A rotor, row by row in Fourier space

(a) A particle on a ring has H = p² + V on 2π-periodic functions, with p = −i d/dθ and V = −2 cos θ + cos 3θ. Enclose its lowest energy E₀.
(b) As in (a), with V = −10 cos θ + cos 3θ.

Bounds are rounded outwards (lower ones down, upper ones up). Gaps and percentages come from the rounded numbers as printed.

(a) On e^(inθ), H has the diagonal dₙ = n², with −1 at distance 1 and 1/2 at distance 3. For weights wₙ > 0, 2|ab| ≤ ta² + b²/t with t = wₘ/wₙ on each link shows that H ≥ E if (dₙ − E)wₙ ≥ Σ|Hₙₘ|wₘ, summed over m ≠ n, in every row. Start from w = 1 and raise the weights to the least integers that work.

For E = −4/3 the weights are 2, 6, 10, 6, 2 at n = −2, …, 2, and by symmetry half the rows suffice:
  n = 0: (4/3)·10 = 40/3 ≥ (6 + 6) + (1/2)(1 + 1) = 13
  n = 1: (7/3)·6 = 14 ≥ (10 + 2) + (1/2)(2 + 1) = 27/2
  n = 2: (16/3)·2 = 32/3 ≥ (6 + 1) + (1/2)(6 + 1) = 21/2
Further out w = 1, the left side is at least 31/3 and the right at most 17/2. So E₀ ≥ −4/3 > −1.334.

For E = −5/4 the weights are 3, 7, 21, 36, 21, 7, 3 at n = −3, …, 3, and by symmetry half the rows suffice:
  n = 0: (5/4)·36 = 45 ≥ (21 + 21) + (1/2)(3 + 3) = 45
  n = 1: (9/4)·21 = 189/4 ≥ (36 + 7) + (1/2)(7 + 1) = 47
  n = 2: (21/4)·7 = 147/4 ≥ (21 + 3) + (1/2)(21 + 1) = 35
  n = 3: (41/4)·3 = 123/4 ≥ (7 + 1) + (1/2)(36 + 1) = 53/2
Further out w = 1, the left side is at least 69/4 and the right at most 15. So E₀ ≥ −5/4 = −1.25.

The amplitudes −1, 1, 9, 18, 9, 1, −1 from n = −3 give E₀ ≤ [9 + 4 + 81 + 81 + 4 + 9 − 2(−1 + 9 + 162 + 162 + 9 − 1) + (−18 + 9 + 9 − 18)]/(1 + 1 + 81 + 324 + 81 + 1 + 1) = −51/49 < −1.040.

So −1.250 ≤ E₀ ≤ −1.040, a gap of 19% of the zero-point energy (1.10). Numerically (uncertified) E₀ ≈ −1.0509. On the same scale the lower bounds −1.334 and −1.250 miss it by 26% and 18%, and the upper by 0.99%. Weights ignore the links' signs, and so can't pass about −1.221, the numerical level with every link made negative.

(b) On e^(inθ), H has the diagonal dₙ = n², with −5 at distance 1 and 1/2 at distance 3.

For E = −17/2 the weights are 2, 4, 8, 14, 17, 14, 8, 4, 2 at n = −4, …, 4, and by symmetry half the rows suffice:
  n = 0: (17/2)·17 = 289/2 ≥ 5(14 + 14) + (1/2)(4 + 4) = 144
  n = 1: (19/2)·14 = 133 ≥ 5(17 + 8) + (1/2)(8 + 2) = 130
  n = 2: (25/2)·8 = 100 ≥ 5(14 + 4) + (1/2)(14 + 1) = 195/2
  n = 3: (35/2)·4 = 70 ≥ 5(8 + 2) + (1/2)(17 + 1) = 59
  n = 4: (49/2)·2 = 49 ≥ 5(4 + 1) + (1/2)(14 + 1) = 65/2
Further out w = 1, the left side is at least 67/2 and the right at most 39/2. So E₀ ≥ −17/2 = −8.5.

For E = −33/4 the weights are 2, 5, 14, 35, 65, 81, 65, 35, 14, 5, 2 at n = −5, …, 5, and by symmetry half the rows suffice:
  n = 0: (33/4)·81 = 2673/4 ≥ 5(65 + 65) + (1/2)(14 + 14) = 664
  n = 1: (37/4)·65 = 2405/4 ≥ 5(81 + 35) + (1/2)(35 + 5) = 600
  n = 2: (49/4)·35 = 1715/4 ≥ 5(65 + 14) + (1/2)(65 + 2) = 857/2
  n = 3: (69/4)·14 = 483/2 ≥ 5(35 + 5) + (1/2)(81 + 1) = 241
  n = 4: (97/4)·5 = 485/4 ≥ 5(14 + 2) + (1/2)(65 + 1) = 113
  n = 5: (133/4)·2 = 133/2 ≥ 5(5 + 1) + (1/2)(35 + 1) = 48
Further out w = 1, the left side is at least 177/4 and the right at most 45/2. So E₀ ≥ −33/4 = −8.25.

The amplitudes 1, 4, 9, 12, 9, 4, 1 from n = −3 give E₀ ≤ [9 + 64 + 81 + 81 + 64 + 9 − 10(4 + 36 + 108 + 108 + 36 + 4) + (12 + 36 + 36 + 12)]/(1 + 16 + 81 + 144 + 81 + 16 + 1) = −639/85 < −7.5176.

So −8.2500 ≤ E₀ ≤ −7.5176, a gap of 49% of the zero-point energy (1.48). Numerically (uncertified) E₀ ≈ −7.52234. On the same scale the lower bounds −8.5000 and −8.2500 miss it by 66% and 49%, and the upper by 0.32%. Weights ignore the links' signs, and so can't pass about −8.2121, the numerical level with every link made negative.